Order of two Bloch levels at Γ in a body-centred cubic lattice with space group Ia3̄d

A particle in the infinite continuum has H = −∇² + V, with

V = 2.5 C₁
C₁ = sin 4x cos 3y sin z + sin 4x cos y sin 3z + cyclic

Lengths are in units of a/2π and energies of (2πħ/a)²/2m, for a cube of side a. Reciprocal vectors G = (h, j, l) have integer entries with h + j + l even, and |G|² = h² + j² + l².

At Bloch vector k = (0, 0, 0), sector A is odd under (x, y, z) → (−y + 3π/2, −x + π/2, z + π/2), (z + π/2, y + π/2, x + π/2) and (x + π, −y, z). Sector B is even under (x, y + π, −z), and odd under (x + π, −y, z) and (z + π/2, y + π/2, x + π/2). Bound their lowest levels, E_A and E_B, and Δ = E_B − E_A. “+ cyclic” adds the two images, under x → y → z → x, of all the terms before it in its sum.

Bounds are rounded outwards (lower ones down, upper ones up), and each term in a sum's upper bound is rounded up. Percentages, and bounds on Δ for this V, come from the printed numbers.

Term by term V ≥ −(2.5×6) = −15, and subdividing the cell proves V ≥ v = −5.2.

Sector A has symmetrized waves of kinetic energy 2, 10, 12, …, of which nine are needed.

function | kinetic energy t | mean square
f₁ = sin(x + y) + sin(x − y) + cyclic | 2 | 3
f₂ = cos 3x cos 2y sin z + sin 3x cos y cos 2z + cyclic | 14 | 3/4
f₃ = sin(3x + 3y) + sin(3x − 3y) + cyclic | 18 | 3
f₄ = cos 4x sin 3y cos z − cos 4x sin y cos 3z + cyclic | 26 | 3/4
f₅ = cos 5x cos 2y sin z − sin 5x cos y cos 2z + cyclic | 30 | 3/4
f₆ = sin 5x cos 3y − cos 5x sin 3z + cyclic | 34 | 3/2
f₇ = sin 4x sin 4y sin 2z + cyclic | 36 | 3/8
f₈ = sin 5x cos 3y cos 2z + cos 5x cos 2y sin 3z + cyclic | 38 | 3/4
f₉ = cos 5x cos 4y sin z + sin 5x cos y cos 4z + cyclic | 42 | 3/4

C₁f₁ = (1/2) f₂ + (1/2) f₃ − (1/2) f₄ − (1/2) f₅ + (1/2) f₆ + f₇ − (1/2) f₈ − (1/2) f₉
Vf₁ = 1.25 f₂ + 1.25 f₃ − 1.25 f₄ − 1.25 f₅ + 1.25 f₆ + 2.5 f₇ − 1.25 f₈ − 1.25 f₉

So f₁ has energy θ = 2, and squared couplings (after normalization) w₂ = 1.25²/4 = 0.390625, w₃ = 1.25² = 1.5625, w₄ = 1.25²/4 = 0.390625, w₅ = 1.25²/4 = 0.390625, w₆ = 1.25²/2 = 0.78125, w₇ = 2.5²/8 = 0.78125, w₈ = 1.25²/4 = 0.390625 and w₉ = 1.25²/4 = 0.390625. W = V − v is nonnegative with mean 5.2 in f₁, so Cauchy–Schwarz gives W ≥ |Wf₁⟩⟨Wf₁|/⟨f₁, Wf₁⟩ (Aronszajn). This rank-one term lifts the lowest level of −∇² + v from −3.2 to at least E, for any E between that and the next level, 4.8, at which Σ w/(t + v − E) ≤ 5.2²/(E + 3.2) − 5.2. At E = 1.7 the left side is 0.390625/7.1 + 1.5625/11.1 + 0.390625/19.1 + 0.390625/23.1 + 0.78125/27.1 + 0.78125/29.1 + 0.390625/31.1 + 0.390625/35.1 ≤ 0.056 + 0.141 + 0.021 + 0.017 + 0.029 + 0.027 + 0.013 + 0.012 = 0.316 and the right is at least 0.318, so E_A ≥ 1.7. V averages 0 in f₃, so f₁ + u f₃ has energy (2 + 2.5 u + 18 u²)/(1 + u²), and u = −0.078 gives E_A ≤ 1.91.

Sector B starts at t = 2, 4, 6, …, of which ten are needed.

function | t | mean square
g₁ = sin x cos z | 2 | 1/4
g₂ = cos 3x cos y sin 2z − sin 2x sin y sin 3z | 14 | 1/4
g₃ = cos 2x sin 4y + sin 4y cos 2z | 20 | 1/2
g₄ = cos 3x cos 3y sin 2z + sin 2x sin 3y sin 3z | 22 | 1/4
g₅ = sin 4x sin y sin 3z + cos 3x cos y sin 4z | 26 | 1/4
g₆ = cos 5x cos y sin 2z + sin 2x sin y sin 5z | 30 | 1/4
g₇ = cos 4x sin 4y − sin 4y cos 4z | 32 | 1/2
g₈ = cos 4x sin 4y cos 2z + cos 2x sin 4y cos 4z | 36 | 1/4
g₉ = cos 5x cos 3y sin 2z − sin 2x sin 3y sin 5z | 38 | 1/4
g₁₀ = cos 5x cos y sin 4z − sin 4x sin y sin 5z | 42 | 1/4

C₁g₁ = (1/4) g₂ + (1/4) g₃ + (1/4) g₄ + (1/4) g₅ − (1/4) g₆ − (1/4) g₇ − (1/4) g₈ − (1/4) g₉ − (1/4) g₁₀
Vg₁ = 0.625 g₂ + 0.625 g₃ + 0.625 g₄ + 0.625 g₅ − 0.625 g₆ − 0.625 g₇ − 0.625 g₈ − 0.625 g₉ − 0.625 g₁₀

Here θ = 2, and w₂ = 0.625² = 0.390625, w₃ = 0.625²×2 = 0.78125, w₄ = 0.625² = 0.390625, w₅ = 0.625² = 0.390625, w₆ = 0.625² = 0.390625, w₇ = 0.625²×2 = 0.78125, w₈ = 0.625² = 0.390625, w₉ = 0.625² = 0.390625 and w₁₀ = 0.625² = 0.390625. Now W has mean 5.2, and E = −1.21 lies between −3.2 and −1.2. The sum is 0.390625/10.01 + 0.78125/16.01 + 0.390625/18.01 + 0.390625/22.01 + 0.390625/26.01 + 0.78125/28.01 + 0.390625/32.01 + 0.390625/34.01 + 0.390625/38.01 ≤ 0.040 + 0.049 + 0.022 + 0.018 + 0.016 + 0.028 + 0.013 + 0.012 + 0.011 = 0.209, against 5.2²/1.99 − 5.2 ≥ 8.387, so E_B ≥ −1.21. V averages 0 in g₃, so g₁ + u g₃ has energy (2 + 2.5 u + 40 u²)/(1 + 2 u²), and u = −0.035 gives E_B ≤ 1.96.

So far −3.12 ≤ Δ ≤ 0.26, which leaves the order open. Now let P project on a sector's n functions of least kinetic energy, listed above or not. Ritz's upper bound ignores the rest. Schur's lower bound keeps the couplings to them, but lowers V to −5.2 among them. Aronszajn's lowers W = V + 5.2 ≥ 0 to WP(PWP)⁻¹PW, and also bounds the second level, which Temple's inequality needs.

sector | n | Ritz (upper) | Schur | Aronszajn | Temple | (upper − best lower)/splitting | time
A | 1 | 2.00 | 1.68 | 1.70 | 0.18 | 783% | 5 ms
A | 3 | 2.00 | 1.68 | 1.70 | 1.25 | 783% | 4 ms
A | 8 | 1.858 | 1.763 | 1.766 | 1.563 | 240% | 4 ms
A | 19 | 1.77993 | 1.77923 | 1.77924 | 1.77520 | 1.8% | 7 ms
A | 42 | 1.779350 | 1.779292 | 1.779292 | 1.778741 | 0.15% | 12 ms
A | 94 | 1.77929551 | 1.77929545 | 1.77929544 | 1.77929449 | 0.00016% | 32 ms
B | 1 | 2.00 | −1.21 | −1.21 | no bound | 8377% | 4 ms
B | 3 | 2.00 | 1.75 | 1.76 | −3.55 | 626% | 4 ms
B | 9 | 1.97 | 1.77 | 1.78 | −0.28 | 496% | 6 ms
B | 20 | 1.891 | 1.802 | 1.805 | 0.605 | 224% | 8 ms
B | 44 | 1.81815 | 1.81756 | 1.81757 | 1.80001 | 1.5% | 16 ms
B | 99 | 1.817704 | 1.817610 | 1.817611 | 1.813510 | 0.24% | 47 ms
B | 218 | 1.81761615 | 1.81761603 | 1.81761603 | 1.81760776 | 0.00031% | 0.2 s

Hence 0.03832052 ≤ Δ ≤ 0.03832070, and A is lower. Among all the levels at this k (uncertified), E_B is shared by bands 9 to 11.

First-order perturbation theory gives Δ = 0, missing the splitting. Second order gives 2 − 0.390625/12 − 1.5625/16 − 0.390625/24 − 0.390625/28 − 0.78125/32 − 0.78125/34 − 0.390625/36 − 0.390625/40 ≈ 1.77156 for A, which is provably too low, by about 20% of |Δ|. For B it gives 2 − 0.390625/12 − 0.78125/18 − 0.390625/20 − 0.390625/24 − 0.390625/28 − 0.78125/30 − 0.390625/34 − 0.390625/36 − 0.390625/40 ≈ 1.81614, which is provably too low, by about 3.9% of |Δ|.

With λV in place of V, the two unrounded second-order sums predict Δ ≈ 0.04458 λ².

λ | predicted | certified Δ
−1 | 0.0446 | [0.0512, 0.0513]
0.25 | 0.00279 | [0.00268, 0.00269]
0.5 | 0.0111 | [0.0103, 0.0104]
1 | 0.0446 | [0.0383, 0.0384]
2 | 0.178 | [0.129, 0.130]
4 | 0.713 | [0.326, 0.327]